Density-matrix bounds for H₃NSiH₂⁺ as the Si–N bond stretches, (5e, 5o)

The model geometry is Cs, with these bond lengths in Å: Si–N 1.93; N–H1, N–H2 1.03; N–H3 1.03; Si–H4, Si–H5 1.48. Angles: H3–N–Si 112°, H1–N–Si 112°, H4–Si–N 102°. Dihedrals: H3–N–Si–H4 60°, H1–N–Si–H4 −60°, H2–N–Si–H4 180°. From there Si–N is set to r = 1.6, 1.93, 2.3, 2.8, 3.3, 3.9 and 4.8 Å, the pieces moving rigidly. At each point H is the Coulomb Hamiltonian of 5 electrons in the 5 natural orbitals of a ²A′ CASSCF/cc-pVDZ solution, with 10 inner orbitals (7 a′, 3 a″) kept full. This finite model is defined by its integrals in double precision, and its lower bounds say nothing about the continuum.

Orbitals at 1.93 Å (Cs labels; main atomic weights):
1 (a′): σ(Si–N, N–H3); N 2p 50%, N 2s 23%
2 (a′): σ(N–H3); N 2p 67%, H3 1s 26%
3 (a′): on Si; Si 3p 72%, Si 3s 21%
4 (a′): σ*(N–H3); H3 1s 59%, N 2p 26%
5 (a′): σ*(Si–N); Si 3p 43%, N 2p 14%, non-valence 28%

E(r) is H's lowest doublet eigenvalue, in millihartree (mEh) from −346.038 hartree. The correlation energy will mean its depth below Φ, the high-spin determinant of these orbitals with most weight in that state. How do the lower bounds hold up along this path, and what do they prove about its shape?

Energy bounds are rounded outwards (lower ones down, upper ones up). The gaps and percentages that follow come from the printed numbers.

⟨H⟩ is linear in the one- and two-electron density matrices (the moments), so its minimum under conditions that every state obeys is a lower bound, here certified in interval arithmetic. The minimizing moments are called the optimum. With annihilators a, occupations n = a†a and their total N, ⟨B†B⟩ ≥ 0 for any linear combination B of monomials aa (D), a†a† (Q) or a†a (G). For aaa (T1) or a†aa (T2), the three-electron terms cancel in ⟨B†B + BB†⟩ ≥ 0. With S_z = S = 1/2, the sum rules are ⟨X(N↑ − 3)⟩ = ⟨X(N↓ − 2)⟩ = ⟨XS₊⟩ = 0 for X = 1 or a†a.

Full CI gives the trial state Ψ (²A′), which is numerically exact, so the gaps below are the lower bounds' own slack.
r | natural occupations | weight of Φ | correlation energy | E ≤
1.6 Å | 1.99 1.98 1.00 0.02 0.01 | 0.98 | 36.4 | 11.612
1.93 Å | 1.98 1.98 1.00 0.02 0.02 | 0.98 | 41.3 | −41.373
2.3 Å | 1.98 1.97 1.00 0.03 0.02 | 0.98 | 45.5 | −26.937
2.8 Å | 1.98 1.97 1.00 0.03 0.02 | 0.97 | 46.5 | 8.786
3.3 Å | 1.98 1.98 1.00 0.02 0.02 | 0.98 | 43.6 | 35.834
3.9 Å | 1.98 1.98 1.00 0.02 0.02 | 0.98 | 40.4 | 55.056
4.8 Å | 1.99 1.98 1.00 0.02 0.01 | 0.98 | 38.6 | 67.613

Lower bounds, with each gap as a share of the correlation energy:
r | DQ | DQG | DQG+T1 | DQG+T1+T2
1.6 Å | −54.1 (181%) | 10.722 (2.4%) | 11.470 (0.39%) | 11.597 (0.041%)
1.93 Å | −117.0 (183%) | −42.541 (2.8%) | −41.566 (0.47%) | −41.407 (0.082%)
2.3 Å | −110.5 (184%) | −28.346 (3.1%) | −27.174 (0.52%) | −26.979 (0.092%)
2.8 Å | −78.7 (188%) | 7.297 (3.2%) | 8.523 (0.57%) | 8.742 (0.095%)
3.3 Å | −49.1 (195%) | 34.525 (3.0%) | 35.586 (0.57%) | 35.791 (0.099%)
3.9 Å | −23.5 (194%) | 53.982 (2.7%) | 54.845 (0.52%) | 55.028 (0.069%)
4.8 Å | −6.0 (191%) | 66.673 (2.4%) | 67.430 (0.47%) | 67.597 (0.041%)
mean seconds | 0.08 | 0.2 | 0.3 | 1.6

Next is the DQG optimum, uncertified. An eigenvalue is the least value of a condition's mean square over B with coefficients of norm 1 (– if above −10⁻⁵).
r | DQG gap | largest difference from Ψ's occupations | T1 eigenvalue | T2 eigenvalue | gap closed by T1
1.6 Å | 0.890 | 0.0007 | −0.0012 | −0.0019 | 84%
1.93 Å | 1.168 | 0.0013 | −0.0017 | −0.0029 | 83%
2.3 Å | 1.409 | 0.0016 | −0.0023 | −0.0038 | 83%
2.8 Å | 1.489 | 0.0019 | −0.0024 | −0.0041 | 82%
3.3 Å | 1.309 | 0.0018 | −0.0023 | −0.0039 | 81%
3.9 Å | 1.074 | 0.0012 | −0.0022 | −0.0037 | 80%
4.8 Å | 0.940 | 0.0010 | −0.0020 | −0.0034 | 81%

At 1.93 Å, Ψ has the leading weights |22100⟩ 0.981, |20120⟩ 0.0050, |02102⟩ 0.0039 (digits are occupations of that point's natural orbitals, in order). The DQG optimum violates T1, for example on orbitals 1 [σ(Si–N, N–H3)], 2 [σ(N–H3)], 4 [σ*(N–H3)] and 5 [σ*(Si–N)]. Take B₁ = a₄↑a₁↓a₁↑, B₂ = a₄↑a₂↓a₁↑ and B₃ = a₅↑a₁↓a₁↑ (braces are anticommutators).
rounded mean of | Ψ | DQG
{B₁†, B₁} = n₁↑n₁↓n₄↑ + (1−n₁↑)(1−n₁↓)(1−n₄↑) = 1 − n₁↑ − n₁↓ − n₄↑ + n₁↑n₁↓ + n₁↑n₄↑ + n₁↓n₄↑ | 0.0100 | 0.0092
{B₂†, B₂} = n₁↑n₂↓n₄↑ + (1−n₁↑)(1−n₂↓)(1−n₄↑) | 0.0034 | 0.0028
{B₃†, B₃} = n₁↑n₁↓n₅↑ + (1−n₁↑)(1−n₁↓)(1−n₅↑) | 0.0023 | 0.0021
{B₁†, B₂} = [n₁↑n₄↑ − (1−n₁↑)(1−n₄↑)]a†₁↓a₂↓ = −(1 − n₁↑ − n₄↑)a†₁↓a₂↓ | −0.0035 | −0.0035
{B₁†, B₃} = [n₁↑n₁↓ − (1−n₁↑)(1−n₁↓)]a†₄↑a₅↑ = −(1 − n₁↑ − n₁↓)a†₄↑a₅↑ | 0.0038 | 0.0044
{B₂†, B₃} = [n₁↑ + (1−n₁↑)]a†₂↓a†₄↑a₅↑a₁↓ = a†₂↓a†₄↑a₅↑a₁↓ | −0.0002 | 0.0003
For B = B₁ + B₂ − B₃, the last column gives ⟨B†B + BB†⟩ = 0.0092 + 0.0028 + 0.0021 − 2×0.0035 − 2×0.0044 − 2×0.0003 = −0.0023, against 0.0015 in Ψ. Alone, this 3×3 block gives E ≥ −42.479, closing 5.3% of the gap.

That optimum also violates T2, for example on orbitals 1 [σ(Si–N, N–H3)], 2 [σ(N–H3)], 4 [σ*(N–H3)] and 5 [σ*(Si–N)]. Take B₁ = a†₄↓a₅↑a₂↑ and B₂ = a†₄↓a₄↑a₁↑.
rounded mean of | Ψ | DQG
{B₁†, B₁} = n₂↑(1−n₄↓)n₅↑ + (1−n₂↑)n₄↓(1−n₅↑) = n₄↓ − n₂↑n₄↓ + n₂↑n₅↑ − n₄↓n₅↑ | 0.0115 | 0.0110
{B₂†, B₂} = n₁↑n₄↑(1−n₄↓) + (1−n₁↑)(1−n₄↑)n₄↓ | 0.0020 | 0.0014
{B₁†, B₂} = [(1−n₄↓) + n₄↓]a†₂↑a†₅↑a₄↑a₁↑ = a†₂↑a†₅↑a₄↑a₁↑ | 0.0045 | 0.0047
In the last column the cross term's size exceeds the Cauchy–Schwarz limit √(0.0110×0.0014) = 0.0039. For B = B₁ − 2B₂, ⟨B†B + BB†⟩ = 0.0110 + 4×0.0014 − 4×0.0047 = −0.0022, against 0.0015 in Ψ. Alone, this 2×2 block gives E ≥ −42.534, closing 0.6% of the gap.

At 2.8 Å, where the DQG gap is largest in mEh, Ψ has the leading weights |22100⟩ 0.974, |20120⟩ 0.010, |02102⟩ 0.0075. The DQG optimum violates T1, for example on orbitals 1 [σ(N–H3)], 2 [σ(Si–N)], 4 [partly outer] and 5 [σ*(N–H3)]. Take B₁ = a₄↑a₂↓a₁↓ and B₂ = a₅↓a₁↓a₁↑.
rounded mean of | Ψ | DQG
{B₁†, B₁} = n₁↓n₂↓n₄↑ + (1−n₁↓)(1−n₂↓)(1−n₄↑) = 1 − n₁↓ − n₂↓ − n₄↑ + n₁↓n₂↓ + n₁↓n₄↑ + n₂↓n₄↑ | 0.0016 | 0.0020
{B₂†, B₂} = n₁↑n₁↓n₅↓ + (1−n₁↑)(1−n₁↓)(1−n₅↓) | 0.0003 | −0.0002
{B₁†, B₂} = −[n₁↓ + (1−n₁↓)]a†₂↓a†₄↑a₅↓a₁↑ = −a†₂↓a†₄↑a₅↓a₁↑ | 0.0005 | 0.0017
The last column's −0.0002 for B₂ is already impossible, and the cross term makes it worse. For B = B₁ − B₂, ⟨B†B + BB†⟩ = 0.0020 − 0.0002 − 2×0.0017 = −0.0016, against 0.0009 in Ψ. Alone, this 2×2 block gives E ≥ 7.378, closing 5.4% of the gap.

That optimum also violates T2, for example on orbitals 1 [σ(N–H3)], 2 [σ(Si–N)], 4 [partly outer] and 5 [σ*(N–H3)]. Take B₁ = a†₁↑a₅↓a₂↑ and B₂ = a†₅↑a₅↓a₄↑.
rounded mean of | Ψ | DQG
{B₁†, B₁} = (1−n₁↑)n₂↑n₅↓ + n₁↑(1−n₂↑)(1−n₅↓) = n₁↑ − n₁↑n₂↑ − n₁↑n₅↓ + n₂↑n₅↓ | 0.0198 | 0.0187
{B₂†, B₂} = n₄↑(1−n₅↑)n₅↓ + (1−n₄↑)n₅↑(1−n₅↓) | 0.0037 | 0.0022
{B₁†, B₂} = [n₅↓ + (1−n₅↓)]a†₂↑a†₅↑a₄↑a₁↑ = a†₂↑a†₅↑a₄↑a₁↑ | 0.0079 | 0.0082
In the last column the cross term's size exceeds the Cauchy–Schwarz limit √(0.0187×0.0022) = 0.0064. For B = B₁ − 2B₂, ⟨B†B + BB†⟩ = 0.0187 + 4×0.0022 − 4×0.0082 = −0.0053, against 0.0030 in Ψ. Alone, this 2×2 block gives E ≥ 7.309, closing 0.8% of the gap.

At 4.8 Å, Ψ has the leading weights |22100⟩ 0.983, |20120⟩ 0.0082, |02102⟩ 0.0044. The DQG optimum violates T2, for example on orbitals 1 [on N], 2 [σ(N–H3)], 4 [σ*(N–H3)] and 5 [outer N p]. Take B₁ = a†₂↑a₂↓a₁↓ and B₂ = a†₅↑a₄↓a₂↓.
rounded mean of | Ψ | DQG
{B₁†, B₁} = n₁↓(1−n₂↑)n₂↓ + (1−n₁↓)n₂↑(1−n₂↓) = n₂↑ − n₁↓n₂↑ + n₁↓n₂↓ − n₂↑n₂↓ | 0.0014 | 0.0017
{B₂†, B₂} = n₂↓n₄↓(1−n₅↑) + (1−n₂↓)(1−n₄↓)n₅↑ | 0.0003 | −0.0001
{B₁†, B₂} = −[n₂↓ + (1−n₂↓)]a†₁↓a†₅↑a₄↓a₂↑ = −a†₁↓a†₅↑a₄↓a₂↑ | 0.0005 | 0.0018
The last column's −0.0001 for B₂ is already impossible, and the cross term makes it worse. For B = B₁ − B₂, ⟨B†B + BB†⟩ = 0.0017 − 0.0001 − 2×0.0018 = −0.0020, against 0.0007 in Ψ. Alone, this 2×2 block, the better of two tried, gives E ≥ 66.782, closing 12% of the gap.

One point's lower bound and another's upper bound enclose E(4.8 Å) − E(1.93 Å), which the trial energies put at 108.986.
conditions | at least | at most | width over that
DQG | 66.673 − (−41.373) = 108.046 | 67.613 − (−42.541) = 110.154 | 1.9%
DQG+T1 | 67.430 − (−41.373) = 108.803 | 67.613 − (−41.566) = 109.179 | 0.34%
DQG+T1+T2 | 67.597 − (−41.373) = 108.97 | 67.613 − (−41.407) = 109.02 | 0.046%
DQG proves that 1.93 Å is the lowest of these points in this orbital space, whereas DQ cannot rule out 1.6 Å, 2.3 Å, 2.8 Å or 3.3 Å.